Sturmian bounds for He₂H₂⁵⁺ as a trapezoid

Nuclei 1,2 (charge 2) are at height z = 0, 0.6 from the z axis, at azimuths 0° and 180°; nuclei 3,4 (charge 1) are at height z = 1.44, 1.2 from the z axis, at azimuths 0° and 180°. They are held fixed. An electron in ℝ³, at distances r₁, …, r₄ from them, has H = −½Δ − 2/r₁ − 2/r₂ − 1/r₃ − 1/r₄ in atomic units. We enclose its ground energy E.

Bounds are rounded outwards (lower ones down, upper ones up), and the ratios Mv/v up for E's lower bound and down for its upper one. Gaps and percentages of −E come from the printed bounds.

The point group C₂v makes the sites within {1,2} and {3,4} equivalent. The table gives the distances Rᵢⱼ, the potential of the other charges Zⱼ, and ⟨H⟩ (rounded up) in each nucleus's own 1s orbital. Distances, overlaps and matrices are shown rounded, but used unrounded.
site | to 1 | to 2 | to 3 | to 4 | Σ Zⱼ/Rᵢⱼ | 1s energy
1 | 0 | 1.2 | 1.56 | 2.31 | 2.74 | −4.68
3 | 1.56 | 2.31 | 0 | 2.4 | 2.57 | −2.88
Site 1 gives E ≤ −4.68, and merging all 6 units of charge gives E ≥ −18.

In the inner product of −½Δ + k²/2, k/rᵢ = Σₙ Pᵢₙ/n, where Pᵢₙ projects on the n² Sturmians of shell n about site i (hydrogen orbitals, all with exponent k). So H ≥ −k²/2 exactly when K = Σ ZᵢPᵢₙ/n is at most k (Birman–Schwinger). Past shell N, replacing 1/n by 1/(N+1) raises K and gives a lower bound on E, while replacing it by 0 gives an upper bound. As Σₙ Pᵢₙ = 1, either leaves a finite matrix.

For N = 1, K ≤ 3 + ½Σ ZᵢPᵢ₁, and that sum's nonzero eigenvalues are those of Mᵢⱼ = S(Rᵢⱼ)Zⱼ, with the overlap S(R) = (1+kR)e^(−kR). For a positive v, the top one lies between the least and greatest (Mv)ᵢ/vᵢ (Collatz–Wielandt). At k = 4.1, S(1.2) = 0.043, S(1.56) = 0.012, S(2.31) = 0.00082 and S(2.4) = 0.00058. Here are M, with its columns summed over equivalent sites, and a v:
M | 1,2 | 3,4 | v | Mv/v
1 | 2.086 | 0.013 | 1 | 2.100
3 | 0.026 | 1.001 | 1 | 1.027
So K ≤ 3 + 2.100/2 ≤ 4.1, and E ≥ −8.405.
For the upper bound, K ≥ Σ ZᵢPᵢ₁. At k = 2.4, S(1.2) = 0.218, S(1.56) = 0.112, S(2.31) = 0.026 and S(2.4) = 0.021. With v = 1 on {1,2} alone the least ratio is 2.435. So K reaches 2.435 ≥ 2.4, and E ≤ −2.88.

More shells, with k tuned, give these bounds in interval arithmetic. Only functions invariant under C₂v are needed, as the ground state is positive.
N | functions | tail 6/(N+1) | lower | upper | gap/(−E) | time
1 | 2 | 3 | −8.19 | −2.98 | 101% | 20 ms
2 | 8 | 2 | −6.07 | −3.81 | 44% | 10 ms
3 | 20 | 3/2 | −5.47 | −4.46 | 20% | 9 ms
4 | 40 | 6/5 | −5.29 | −4.83 | 9.0% | 20 ms
6 | 112 | 6/7 | −5.19 | −5.06 | 2.5% | 40 ms
8 | 240 | 2/3 | −5.165 | −5.104 | 1.2% | 0.1 s
12 | 728 | 6/13 | −5.150 | −5.128 | 0.43% | 0.7 s
16 | 1632 | 6/17 | −5.1455 | −5.1354 | 0.20% | 4.6 s
17 | 1938 | 1/3 | −5.1449 | −5.1364 | 0.17% | 7.0 s
From N = 8 to 17 the gap falls like N^−2.6. The upper bound passes site 1's −4.68 by N = 4. An uncertified Ritz calculation in 226 Gaussians gives −5.1416.

A cut only misprices the weight beyond it. Here, uncertified, are the N = 17 trial state's weights ⟨Pᵢₙ⟩ in percent, the Gaussians' ⟨1/rᵢ⟩ = −∂E/∂Zᵢ, and the same derivative of the N = 2 lower bound.
site | n=1 | 2 | 3 | 4 | 5 | 6 | n>6 | ⟨1/rᵢ⟩ | at N=2
1 | 47.8 | 25.2 | 15.9 | 5.4 | 1.9 | 1.0 | 2.8 | 1.54 | 2.11
3 | 0.7 | 5.1 | 19.7 | 32.0 | 20.4 | 7.4 | 14.7 | 0.555 | 1.01
So ⟨−½Δ⟩ ≈ −5.142 + 4×1.54 + 2×0.555 ≈ 2.1. Cutting only some sites from 12 shells to 2 drops the lower bound from −5.150 to −5.704 for {3,4} (11% of −E) and −5.340 for {1,2} (3.7%).

Multiplying every length by t, at N = 12, with the nuclear repulsion U ≥ 8.049/t:
t | E | gap/(−E) | E + U at least
0.25 | [−10.7633, −10.7586] | 0.044% | 21.4
0.5 | [−7.6456, −7.6368] | 0.12% | 8.45
0.75 | [−6.090, −6.074] | 0.26% | 4.64
1 | [−5.150, −5.128] | 0.43% | 2.89
1.25 | [−4.523, −4.491] | 0.71% | 1.91
1.5 | [−4.079, −4.035] | 1.1% | 1.28
2 | [−3.515, −3.436] | 2.3% | 0.509
E rises with t (Lieb–Simon), so each row's lower bound holds out to the next, starting from −18 at t = 0. That keeps E + U above He⁺'s −2 for all t ≤ 2.